The scattering length of the potential (1 + 2r)e^(−r) in the s wave, bounded by its Born series

In the continuum in three dimensions, H = −∇² + g v(r) (ħ = 1, mass ½), with v(r) = (1 + 2r)e^(−r). At zero energy and ℓ = 0 the radial function R approaches 1 − a/r. How tightly do N Born terms confine a at g = 0.4 and g = −0.25, and what changes with v multiplied by e^(−r)?

Bounds are rounded outwards (lower ones down, upper ones up), as is the limit on the eigenvalues x, but coefficients in formulas go to the nearest. Percentages, except shares of μ, come from the printed numbers.

Expand r R = Σ(−g)ⁿfₙ from the free solution f₀ = r. Later orders are bounded and solve −fₙ₊₁″ = v fₙ with fₙ₊₁(0) = 0. Then a = m₀g − m₁g² + m₂g³ − …, with mₙ = fₙ₊₁(∞).

v f₀ = (r + 2r²)e^(−r)
f₁ = 14 − (14 + 9r + 2r²)e^(−r)
m₀ = 14
v f₁ = (14 + 28r)e^(−r) − (14 + 37r + 20r² + 4r³)e^(−2r)
f₂ = 187/4 − (70 + 28r)e^(−r) + (93/4 + 95r/4 + 8r² + r³)e^(−2r)
m₁ = 187/4 = 46.75
v f₂ = (187/4 + 187r/2)e^(−r) − (70 + 168r + 56r²)e^(−2r) + (93/4 + 281r/4 + 111r²/2 + 17r³ + 2r⁴)e^(−3r)
f₃ = 40619/243 − (935/4 + 187r/2)e^(−r) + (161/2 + 70r + 14r²)e^(−2r) − (13517/972 + 6673r/324 + 65r²/6 + 67r³/27 + 2r⁴/9)e^(−3r)
m₂ = 40619/243 ≈ 167.1564
v f₃ = (40619/243 + 81238r/243)e^(−r) − (935/4 + 561r + 187r²)e^(−2r) + (161/2 + 231r + 154r² + 28r³)e^(−3r) − (13517/972 + 47053r/972 + 4214r²/81 + 652r³/27 + 140r⁴/27 + 4r⁵/9)e^(−4r)
f₄ = 12500887/20736 − (203095/243 + 81238r/243)e^(−r) + (4301/16 + 935r/4 + 187r²/4)e^(−2r) − (6517/162 + 1477r/27 + 70r²/3 + 28r³/9)e^(−3r) + (269899/62208 + 265199r/31104 + 2057r²/324 + 977r³/432 + 85r⁴/216 + r⁵/36)e^(−4r)
m₃ = 12500887/20736 ≈ 602.8591
m₄ ≈ 2177.117, m₅ ≈ 7863.943, m₆ ≈ 28406.27

These are moments of a positive measure μ on the eigenvalues x of the Birman–Schwinger kernel K = √v (−∇²)⁻¹ √v, and a = ∫ g dμ/(1 + gx). Here Tr K = 5 and Tr K² = 27/2 = 13.5, which exceeds each x², so 0 < x < 1/0.27. For g > −0.27, Jensen's inequality for dμ shows that 14g/(1 + 187g/56) is below a for repulsion and above it for attraction. For x dμ it gives a ≤ 14g − (187g²/4)/(1 + 162476g/45441). For (1 − 0.27x)dμ, whose mean is (m₁ − 0.27m₂)/(m₀ − 0.27m₁) = 5824/4959, it gives a ≥ (303601g/150512)/(1 + 5824g/4959) + 11.9829g/(1 + 100g/27). With m₀m₂ − m₁² = 601189/3888, m₀m₃ − m₁m₂ = 19454531/31104 and m₁m₃ − m₂² ≈ 242.41, the two-point Gauss rule sharpens the first formula to (14g + 9.88016g²)/(1 + 4.04501g + 1.56771g²). Decimals are shown rounded, while these formulas, the Born sums and the bounds use unrounded ones. The tables use such rules for N moments, fixing nodes at the ends of the range as needed (Radau, Lobatto), and gaps are relative to a as found by direct integration.

At g = 0.4 the series diverges, its radius being below m₀/m₁ ≈ 0.2995:
N | Born sum | lower | upper | gap
1 | 5.600 | 2.25 | 5.60 | 134%
2 | −1.880 | 2.39 | 2.586 | 7.8%
3 | 8.818 | 2.480 | 2.523 | 1.7%
4 | −6.615 | 2.50304 | 2.5116 | 0.34%
5 | 15.68 | 2.50334 | 2.503759 | 0.017%
6 | −16.53 | 2.5037137 | 2.503740 | 0.0011%
Direct integration (uncertified) gives 2.5037148, so the upper bound has 92% of the slack at N = 4.

At g = −0.25 the sector has no bound state, since 0.25 < 0.27:
N | Born sum | lower | upper | gap
1 | −3.500 | −47.3 | −3.5 | 131%
2 | −6.422 | −43.0 | −21.1 | 66%
3 | −9.034 | −41.2 | −31.0 | 31%
4 | −11.39 | −39.1 | −33.235 | 18%
5 | −13.51 | −34.16 | −33.3159 | 2.5%
6 | −15.43 | −33.365 | −33.319757 | 0.14%
7 | −17.17 | −33.32065 | −33.3198241 | 0.0025%
Direct integration (uncertified) gives −33.3198257, so the four-term sum misses by 66% and the Gauss rule by 0.25%.

With v multiplied by e^(−r):
v f₀ = (r + 2r²)e^(−2r)
f₁ = 1 − (1 + 5r/4 + r²/2)e^(−2r)
m₀ = 1
v f₁ = (1 + 2r)e^(−2r) − (1 + 13r/4 + 3r² + r³)e^(−4r)
f₂ = 63/128 − (3/4 + r/2)e^(−2r) + (33/128 + 59r/128 + 9r²/32 + r³/16)e^(−4r)
m₁ = 63/128 = 0.4921875
v f₂ = (63/128 + 63r/64)e^(−2r) − (3/4 + 2r + r²)e^(−4r) + (33/128 + 125r/128 + 77r²/64 + 5r³/8 + r⁴/8)e^(−6r)
f₃ = 4049/15552 − (189/512 + 63r/256)e^(−2r) + (17/128 + 3r/16 + r²/16)e^(−4r) − (2989/124416 + 2473r/41472 + 125r²/2304 + 19r³/864 + r⁴/288)e^(−6r)
m₂ = 4049/15552 ≈ 0.2603524
v f₃ = (4049/15552 + 4049r/7776)e^(−2r) − (189/512 + 63r/64 + 63r²/128)e^(−4r) + (17/128 + 29r/64 + 7r²/16 + r³/8)e^(−6r) − (2989/124416 + 13397r/124416 + 1799r²/10368 + 451r³/3456 + 41r⁴/864 + r⁵/144)e^(−8r)
f₄ = 23615549/169869312 − (4049/20736 + 4049r/31104)e^(−2r) + (1071/16384 + 189r/2048 + 63r²/2048)e^(−4r) − (427/41472 + 155r/6912 + r²/64 + r³/288)e^(−6r) + (66241/56623104 + 479855r/127401984 + 12497r²/2654208 + 425r³/147456 + 97r⁴/110592 + r⁵/9216)e^(−8r)
m₃ ≈ 0.1390219
Now Tr K = 3/4 = 0.75, so 0 < x < 1/1.33. For g > −1.33, 0.788368g/(1 + 0.422475g) + 0.211632g/(1 + 100g/133) ≤ a ≤ g − (63g²/128)/(1 + 8098g/15309). At g = 0.4 that is 0.33484 ≤ a ≤ 0.335003, around the integrated 0.33498071, a gap of 0.049% instead of 1.7%. The Gauss rule (g + 0.108773g²)/(1 + 0.600960g + 0.0354329g²) gives a ≥ 0.33498055. Numerically, the largest x is 1/1.869 instead of 1/0.2768, and its share of μ 91% again.